A ground-state bootstrap for a spin-½ chain with XIX, XZZ and Z terms

Each site n ∈ ℤ has a spin ½, with Pauli matrices Xₙ, Yₙ, Zₙ, and

H = Σₙ [−XₙXₙ₊₂ + XₙZₙ₊₁Zₙ₊₂ + 0.5 Zₙ].

Without a trial state, bound ⟨Zₙ⟩ and the energy per site, e, in every translation-invariant ground state.

Bounds are rounded outwards (lower ones down, upper ones up). Widths and percentages come from the printed bounds.

A ground state is stationary and no local operator A can lower its energy, so ⟨[H, A]⟩ = 0 and ⟨A†[H, A]⟩ ≥ 0. Here

[H, Xₙ] = 2i(0.5Yₙ + Xₙ₋₂Zₙ₋₁Yₙ + Xₙ₋₁YₙZₙ₊₁),
[H, Yₙ] = 2i(−0.5Xₙ − Xₙ₋₂Zₙ − ZₙXₙ₊₂ − Xₙ₋₂Zₙ₋₁Xₙ − Xₙ₋₁XₙZₙ₊₁ + ZₙZₙ₊₁Zₙ₊₂),
[H, Zₙ] = 2i(Xₙ₋₂Yₙ + YₙXₙ₊₂ − YₙZₙ₊₁Zₙ₊₂).

A semidefinite program over locally translation-invariant density matrices on four spins gives only ⟨Zₙ⟩ ≥ −1. Each line adds one equation, or the real part of one inequality, rescaled and with its strings translated to the origin. It was picked for its gain and brevity, from up to 12 violated ones tried at that step. Its value at the previous optimum and the program's new bound follow. Any last steps that gained almost nothing are left out.
- A = Y₁: ⟨X₁ + 2X₁Z₃ + 2Z₁X₃ + 2X₁X₂Z₃ + 2X₁Z₂X₃ − 2Z₁Z₂Z₃⟩ = 0 (was 2.00), and now ⟨Zₙ⟩ ≥ −0.925.
- A = 2X₂ + iY₂ + 2X₁X₂: ⟨4X₁ − 5Z₁ − 16Z₁Z₂ + 4X₁X₃ + 8X₁Z₃ − 38X₁Z₂Z₃⟩ ≥ −4 (was −22.06), and now ⟨Zₙ⟩ ≥ −0.827.
- A = Y₁X₂: ⟨X₁X₂ − Y₁Y₂ + 2Z₁X₂X₃ + 2X₁Z₃X₄ + 2X₁Z₂X₃X₄⟩ = 0 (was −0.66), and now ⟨Zₙ⟩ ≥ −0.812.

Starting afresh from ⟨Zₙ⟩ ≤ 1:
- A = 2X₁X₂ − iX₁Y₂ − 2iY₁X₂: ⟨13Z₁ + 8X₁Z₂ + 6Z₁Z₂ − 10X₁X₃ + 4X₁Z₃ + 15X₁Z₂Z₃ + 4X₁Z₂Z₄ + 4X₁Z₂Z₃Z₄⟩ ≤ −6 (was 19.00), and now ⟨Zₙ⟩ ≤ 0.792.
- A = Y₁: ⟨X₁ + 2X₁Z₃ + 2Z₁X₃ + 2X₁X₂Z₃ + 2X₁Z₂X₃ − 2Z₁Z₂Z₃⟩ = 0 (was −2.13), and now ⟨Zₙ⟩ ≤ 0.673.
- A = Z₂ + 3X₁X₂: ⟨18Z₁ − 3X₁X₂ − 6X₁Z₂ + 3Y₁Y₂ − 4X₁X₃ + 6X₁X₂Z₃ + 38X₁Z₂Z₃ + 6X₁Z₂X₄ + 6X₁Z₂Y₃Y₄ − 6X₁Z₂Z₃Z₄⟩ ≤ 0 (was 6.83), and now ⟨Zₙ⟩ ≤ 0.632.
- A = 2X₁X₂ − iY₁X₂: ⟨5Z₁ + 4X₁Z₂ + 2Z₁Z₂ − 2X₁X₃ + 9X₁Z₂Z₃⟩ ≤ −2 (was −1.49), and now ⟨Zₙ⟩ ≤ 0.626.

Starting afresh from e ≤ 1.349:
- A = X₁Z₂ − 3iY₁Z₂: ⟨5Z₁ + 6X₁Z₂ − 38X₁X₃ + 6X₁Z₃ − 6X₁Z₂X₃ + 39X₁Z₂Z₃ − 6Z₁X₂X₄ + 6Z₁X₂Z₃Z₄⟩ ≤ −3 (was 53.31), and now e ≤ 0.361.
- A = X₁X₂ − iX₁Y₂ − 2iY₁X₂: ⟨10Z₁ + 4X₁Z₂ + 3Z₁Z₂ − 10X₁X₃ + 2X₁Z₃ + 9X₁Z₂Z₃ + 4X₁Z₂Z₄ + 2X₁Z₂Z₃Z₄⟩ ≤ −3 (was 8.48), and now e ≤ 0.210.
- A = X₁ − iY₁ + iY₁Z₂: ⟨4X₁ − Z₁ + 2Z₁Z₂ + 12X₁X₃ − 4X₁Z₂X₃ − 18X₁Z₂Z₃ + 4X₁Z₂Z₄ − 4X₁X₃Z₄ + 4X₁Z₂Z₃Z₄⟩ ≥ 2 (was −14.35), and now e ≤ 0.072.

The state may be averaged over complex conjugation and over the Pauli strings that commute with H, which settles many equations. With the remaining ones that fit the window (for single strings A within it), and the inequalities of all A on k adjacent spins, the bounds are as follows. Widths are those of e, relative to the estimate |e| ≈ 1.25783 from the trial state below.

spins | k | equations | ⟨Zₙ⟩ | e | width / |e| | time
3 | 1 | 1 | −0.870 to 0.690 | −1.483 to 0.165 | 131% | 0.04 s
4 | 2 | 5 | −0.772 to 0.545 | −1.322 to −0.207 | 89% | 0.08 s
5 | 3 | 22 | −0.651 to 0.123 | −1.26038 to −0.569 | 55% | 1 s
6 | 3 | 92 | −0.615 to 0.083 | −1.2603 to −0.579 | 54% | 21 s

A matrix-product state of bond dimension 32 has ⟨Zₙ⟩ = −0.5174 and proves e ≤ −1.25783. On five spins:

conditions | ⟨Zₙ⟩
equations only | −0.750 to 0.811
equations, k = 1 | −0.749 to 0.623
equations, k = 2 | −0.714 to 0.461
equations, k = 3 | −0.651 to 0.123
e ≤ −1.25783 only | −0.585 to −0.458
equations, k = 3, e ≤ −1.25783 | −0.535 to −0.504

The interval from commutators, of width 0.774, is 6.1 times wider than the one from the trial energy, of width 0.127. On five spins positivity alone gives e ≥ −1.26063, and commutators raise that to −1.26038, closing about 9% of its gap to −1.25783. Without a trial state, the best bounds are −0.615 ≤ ⟨Zₙ⟩ ≤ 0.083 and −1.2603 ≤ e ≤ −0.579. They come from the first table's row for six spins. The programs' certificates are not printed.